Zero-point energy of ²³Na³¹P⁻ from local energies

The ⁴Σ⁻ state of ²³Na³¹P⁻, not rotating and with electron spin ignored, is modelled in cm⁻¹ on the whole line by

H = −1.84 d²/dx² + V, V = 5720y² + 100y³ + 400y⁴, y = 1 − e⁻ˣ < 1.

Here x = 1.2(r − 2.825) for a bond length r in Å, and the reduced mass 13.196 u gives the kinetic coefficient K = 1.84. V was fitted to B3LYP/def2-TZVPPD energies from 2.45 to 3.54 Å (rms error 1 cm⁻¹ about its unrounded minimum) and made to keep a single well outside that range; the rounded numbers define H.

Enclose the lowest eigenvalue E₀, and test the spectroscopic formulas for ²³Na³¹P⁻ against it. All claims are about this model, not about experiment.

Bounds, including any figure marked "at least", are rounded outwards (lower ones down, upper ones up). Slacks and percentages come from the printed numbers.

Expanding, V = 5720(x² − 0.9825x³ + 0.627x⁴ + …). Perturbation theory then gives levels Y₀₀ + ωₑ(v + ½) − ωₑxₑ(v + ½)², with ωₑ = 2√(1.84·5720) = 205.180896, ωₑxₑ = 1.599796 and Dunham's constant Y₀₀ = 0.044108.

A Morse curve D(y − η)² has levels (2v + 1)√(KD)(1 − η) − K(v + ½)². With D = 5721.8 and η = −9×10⁻⁵, V minus that curve is about −4.635×10⁻⁵ − 1.03y − 1.8y² + 100y³ + 400y⁴, which is at least −0.042 (lowest at y = 0.056). So

E₀ ≥ √(1.84·5721.8)·1.00009 − 1.84/4 − 0.042 ≥ 102.11.

For A = d/dx + W(y), H = K A†A + U with U = V − KW² + K(1 − y)dW/dy, so E₀ ≥ min U. A linear W repeats the Morse comparison. A term wy² in W would cancel the 100y³ at w ≈ 0.487, and keeps U bounded below for |w| < √(400/1.84) = 14.7. Take

W = −0.4913 + 55.79y + 0.48y²,
U ≈ 102.2095 − 0.01977y − 7.943y² + 1.453y³ + 399.6y⁴.

U has minima 102.1705 at y = −0.100 and 102.1695 at y = 0.099, so E₀ ≥ 102.169. That removes 48% of the Morse bound's slack. It is still 0.065 under the best upper bound below, 102.2338771. In an uncertified grid solution the discarded K⟨A†A⟩ accounts for 0.00010 cm⁻¹, and the rest is the mean of U above the bound.

From above, take φ = exp(−55.41x − 55.9e⁻ˣ). Integrating by parts, 111.8⟨yⁿ⁺¹⟩ = (0.98 − n)⟨yⁿ⟩ + n⟨yⁿ⁻¹⟩, so ⟨y⟩ = 0.008766, ⟨y²⟩ = 0.0089429757, ⟨y³⟩ = 7.522×10⁻⁵ and ⟨y⁴⟩ = 0.00023861. The kinetic energy is 1.84·55.41/2, and

E₀ ≤ ⟨H⟩ ≈ 50.977200 + 51.153821 + 0.007522 + 0.095445, at most 102.23399.

The local energy Hφ/φ ≈ 102.414 − 2.057y − 29.65y² + 100y³ + 400y⁴ has variance σ² = 0.065554. Also V ≥ 5740(y + 0.0003)² − 0.5, which puts E₁ above 303.7. Temple's inequality, E₀ ≥ ⟨H⟩ − σ²/(E₁ − ⟨H⟩), then lowers ⟨H⟩ by 0.065554/(303.7 − 102.23399) ≈ 0.000325, to E₀ ≥ 102.23366.

Now multiply φ by a polynomial F(y). Any positive ψ gives Barta's bound E₀ ≥ min Hψ/ψ, which is the factorization with W = −ψ′/ψ; a linear program chooses F for it. Temple's bound uses the F of lowest energy (Ritz's). Each slack is the distance below 102.2338771, relative to the anharmonic shift |E₀ − ωₑ/2| = 0.357.

degree ≤ | Barta | slack | Temple | slack | Ritz (upper) | time
0 | 100.90 | 374% | 102.23366 | 0.061% | 102.23399 | 200 ms
2 | 102.139 | 27% | 102.23373 | 0.041% | 102.233944 | 400 ms
4 | 102.158 | 21% | 102.2338714 | 0.0016% | 102.2338785 | 400 ms
6 | 102.2315 | 0.67% | 102.2338770 | 2.8×10⁻⁵% | 102.2338771 | 600 ms
8 | 102.23368 | 0.055% | 102.2338770 | 2.8×10⁻⁵% | 102.2338771 | 1.2 s

Barta's certificate for degree ≤ 6 is F = 1 + 0.00195y + 0.04961y² − 0.118y³ − 0.576y⁴ − 0.4y⁵ + 0.043y⁶. Its local energy dips to 102.23160 at y = −0.200, 102.23154 at y = −0.022 and 102.23164 at y = 0.135, while φ has an rms width of 0.094 in y. Sturm's theorem shows that neither F nor (H − 102.2315)(Fφ)/φ has a root with y ≤ 1.

Barta's bound passes Temple's for φ alone at degree 8. For ²³Na³¹P⁻ the best enclosure is 102.2338770 ≤ E₀ ≤ 102.2338771 cm⁻¹. Hence ωₑ/2 = 102.590 is too high by at least 0.35, ωₑ/2 − ωₑxₑ/4 = 102.1905 is too low by at least 0.043 and ωₑ/2 − ωₑxₑ/4 + Y₀₀ = 102.234607 is too high by at least 0.00072.

Gaps and ratios use the printed bounds unless stated. Intermediate decimals and uncertified values are each rounded from full precision. The final lower bound is the table's at degree 6, and the worked certificates are lower rungs.